Bottom of the lowest band, from local energies, in a one-dimensional lattice without a centre of inversion

A particle in the infinite continuum has H = −∇² + V, where

V = −0.8 C₁ − 0.5 C₂
C₁ = cos x
C₂ = sin 3x

Here x is the position times the lattice's wave number b, and energies are in units of ħ²b²/2m. Bound the least energy E₀, which is measured from V's mean.

Bounds are rounded outwards (lower ones down, upper ones up). Percentages come from the printed numbers.

Term by term V ≥ −(0.8×1 + 0.5×1) = −1.3, and subdividing the cell proves V ≥ v = −1.21. To improve on E₀ ≥ −1.21, write H = (∇ + ∇S)†·(∇ + ∇S) + ε, with S real and periodic. Here ε = V + ∇²S − |∇S|² is the local energy of exp(−S). The first term is nonnegative and annihilates exp(−S), so min ε ≤ E₀ ≤ max ε (Barta).

Build S from C₁ and C₂. Each symmetrized wave C below has −∇²C = tC, so its coefficient in ∇Cᵢ·∇Cⱼ is that in CᵢCⱼ times (tᵢ + tⱼ − t)/2.

wave | t | size at most
C₁ | 1 | 1
C₂ | 9 | 1
C₃ = cos 2x | 4 | 1
C₄ = sin 2x | 4 | 1
C₅ = sin 4x | 16 | 1
C₆ = cos 6x | 36 | 1

C₁² = 1/2 + (1/2) C₃, so |∇C₁|² = 1/2 − (1/2) C₃
C₁C₂ = (1/2) C₄ + (1/2) C₅, so ∇C₁·∇C₂ = (3/2) C₄ − (3/2) C₅
C₂² = 1/2 − (1/2) C₆, so |∇C₂|² = 9/2 + (9/2) C₆

For S = s₁C₁ + s₂C₂, ε has mean −0.5 s₁² − 4.5 s₂², and its terms include C₁ times −0.8 − s₁ and C₂ times −0.5 − 9 s₂.

The coefficients −0.8 and −1/18 would make ∇²S cancel V. Tuned for a term-by-term estimate, S = −0.34 C₁ − 0.055 C₂ gives
ε = −0.0714125 − 0.46 C₁ − 0.005 C₂ + 0.0578 C₃ − 0.0561 C₄ + 0.0561 C₅ − 0.0136125 C₆.
The waves add up to at most 0.6487 in size, so E₀ ≥ −0.721.

Tuned for the true minimum, S = −0.37 C₁ − 0.054 C₂ gives
ε = −0.081572 − 0.43 C₁ − 0.014 C₂ + 0.06845 C₃ − 0.05994 C₄ + 0.05994 C₅ − 0.013122 C₆.
At x = 0, ε ≈ −0.456, and subdivision proves −0.464 ≤ ε ≤ 0.43 everywhere.

Since min ε is concave in S, it can be maximized numerically, and then proved by subdivision. The listed waves join S in order of their terms' sizes in the last ε above. The shortfall is measured from the upper end of −0.277125 ≤ E₀ ≤ −0.277124, which Ritz's method and a Schur complement give in 53 fully symmetric functions (the ground state is positive, so it has that symmetry).

waves in S | rounded coefficients of C₁, C₂ | E₀ ≥ | relative shortfall | time
C₁ and C₂ | −0.37, −0.055 | −0.464 | 67% | 8 ms
+ C₃, C₄ | −0.62, −0.040 | −0.330 | 19% | 21 ms
+ C₅, C₆ | −0.64, −0.044 | −0.310 | 12% | 33 ms
+ 6 more from the previous row's ε | −0.63, −0.044 | −0.295 | 6.5% | 35 ms
+ 12 more from the previous row's ε | −0.64, −0.042 | −0.290 | 4.6% | 68 ms

Second-order perturbation theory gives −0.8²×(1/2)/1 − 0.5²×(1/2)/9 ≈ −0.3339, which is provably too low, by about 20% of |E₀|.

Scale V by λ, and compare the first row's bound and relative shortfall with those of the Schur complement on the 7 functions of least t, which lowers λV among the rest to a floor proved afresh for each λ. Barta's bounds use the unrounded coefficients.

λ | E₀ at most | floor of λV | rounded coefficients in S | Barta | Schur
0.25 | −0.02054073 | −0.303 | −0.19, −0.013 | −0.0469 (128%) | −0.02054085 (0.00058%)
1 | −0.277124 | −1.21 | −0.37, −0.055 | −0.464 (67%) | −0.277193 (0.025%)
4 | −2.301 | −4.84 | −0.70, −0.18 | −2.81 (22%) | −2.315 (0.61%)
16 | −13.51 | −19.4 | −1.2, −0.49 | −14.34 (6.1%) | −14.6 (8.1%)

Barta's bound is the higher only at λ = 16.